Positive kernels for the spin-1 chain with Heisenberg couplings (3/4)^(r − 1), short-range Ising bonds and single-ion anisotropy

Each site n ∈ ℤ has a spin Sₙ of length 1 (ħ = 1), and

H = Σₙ Σᵣ J(r) Sₙ·Sₙ₊ᵣ + Σₙ [−0.5 [SᶻₙSᶻₙ₊₁ + (Sᶻₙ)²]],

with J(r) = (3/4)^(r − 1) for every r ≥ 1. Bound the ground-state energy per site, e, with no cut-off on the range.

Bounds are rounded outwards (lower ones down, upper ones up), and each term of a lower bound, such as the self-energy, is rounded down. Gaps and percentages come from the printed numbers.

For a block of ℓ adjacent spins with total spin T, let Q(ℓ) = T² ≥ 0. Summed over positions, it holds each pair at distance r < ℓ with weight 2(ℓ − r), and each Sₙ² with weight ℓ. Since J = 1, 3/4, 9/16, 27/64, 81/256, 243/1024, … is convex, the numbers a(ℓ) = [J(ℓ − 1) − 2J(ℓ) + J(ℓ + 1)]/2 are positive: a(4) = 9/512, a(5) = 27/2048, a(6) = 81/8192, a(7) ≈ 0.00742, …. Per site, the sum of a(ℓ)Q(ℓ) over ℓ ≥ 4 is ½G(0) Sₙ² + Σᵣ G(r) Sₙ·Sₙ₊ᵣ, where G equals J for r ≥ 3 and continues inwards along a straight line, G(2) = 45/64, G(1) = 27/32 and G(0) = 63/64. G is called a positive kernel because this operator is nonnegative.

Taking that operator out of H leaves J − G = 5/32 at r = 1 and 3/64 at r = 2, the short-range terms, and the self-energy −(63/128) Sₙ² = −63/64. Apart from that constant, this is the sum of the translates of

K = (5/64) (S₁·S₂ + S₂·S₃) + (3/64) S₁·S₃ − (1/4) (Sᶻ₁Sᶻ₂ + Sᶻ₂Sᶻ₃) − (1/6) [(Sᶻ₁)² + (Sᶻ₂)² + (Sᶻ₃)²],

and so at least K's lowest level per site. The sectors of K begin at −0.434 for total Sᶻ = 0 (7 states), −0.567 for ±1 (6), −53/96 ≈ −0.552 for ±2 (3) and −51/64 ≈ −0.7969 for ±3 (1). So e ≥ −0.7969 − 0.9844 = −1.7813.

A matrix-product state of bond dimension 24, with blocks of over 49 spins bounded piecewise by Cauchy–Schwarz, gives e ≤ −1.246. It has ⟨Q(4)⟩ = 2.17, ⟨Q(5)⟩ = 3.08, ⟨Q(6)⟩ = 3.98, ⟨Q(7)⟩ = 3.48 and ⟨Q(12)⟩ = 3.69. Its Σ a(ℓ)⟨Q(ℓ)⟩ over 4 ≤ ℓ ≤ 49 is 0.234, which is 44% of the gap from −1.246 down to −1.7813.

Using only blocks with ℓ ≥ 6 gives G(0), …, G(4) ≈ 0.71191, 0.6328, 0.5537, 0.4746, 0.3955, so J − G ≈ 0.3672, 0.1963, 0.0879, 0.0264. Sharing each remaining term unevenly among its copies on five spins gives

K = 0.072 S₁·S₂ + 0.1116 S₂·S₃ + 0.1116 S₃·S₄ + 0.072 S₄·S₅ + 0.054 S₁·S₃ + 0.0883 S₂·S₄ + 0.054 S₃·S₅ + 0.04395 S₁·S₄ + 0.04395 S₂·S₅ + 0.0264 S₁·S₅ − 0.073 Sᶻ₁Sᶻ₂ − 0.177 Sᶻ₂Sᶻ₃ − 0.177 Sᶻ₃Sᶻ₄ − 0.073 Sᶻ₄Sᶻ₅ − 0.009 (Sᶻ₁)² − 0.157 (Sᶻ₂)² − 0.168 (Sᶻ₃)² − 0.157 (Sᶻ₄)² − 0.009 (Sᶻ₅)².

The lowest sectors of K begin at −0.75521 for total Sᶻ = 0, −0.75614 for ±1, −0.685 for ±2 and −0.598 for ±3. So e ≥ −0.7562 − 0.7120 (self-energy) − 0.0002 (rounding of the couplings) = −1.4684.

Below, couplings that fit in a cluster are bounded by minimizing over density matrices with equal left and right marginals. The longer ones are each set to their least value, −2 J(r), or absorbed in a kernel that equals J at those distances. It is the straight line, or an optimized one that may hold any squares of weighted sums of 25 adjacent spins. A gap is the distance to −1.246 as a fraction of that bound's depth below the infinite-temperature energy of −1/3.

spins | ΣJ beyond the cluster | bond by bond | gap | straight line | gap | optimized | gap | its time
3 | 2.3 | −6.420 | 567% | −1.7813 | 59% | −1.457 | 23% | 0.1 s
4 | 1.7 | −5.235 | 437% | −1.525 | 31% | −1.410 | 18% | 0.2 s
5 | 1.3 | −4.240 | 328% | −1.462 | 24% | −1.368 | 13% | 0.6 s

Altogether −1.368 ≤ e ≤ −1.246. The lower bound comes from the table's optimized entry for five spins, by a separate certificate that is not printed. On five spins the optimized kernel leaves a gap of 0.122, 25 times smaller than the 2.994 from bounding far bonds one by one. The kernels there, and the uncertified means of Sₙ·Sₙ₊ᵣ, are:

r | J | straight-line G | optimized G | mean with the optimized G | in the trial state
0 | – | 0.71 | 0.61 | – | –
1 | 1.0 | 0.63 | 0.58 | 0.104 | −0.240
2 | 0.75 | 0.55 | 0.54 | −0.710 | −1.111
3 | 0.56 | 0.47 | 0.47 | −0.800 | 0.026
4 | 0.42 | 0.40 | 0.39 | 0.004 | 0.784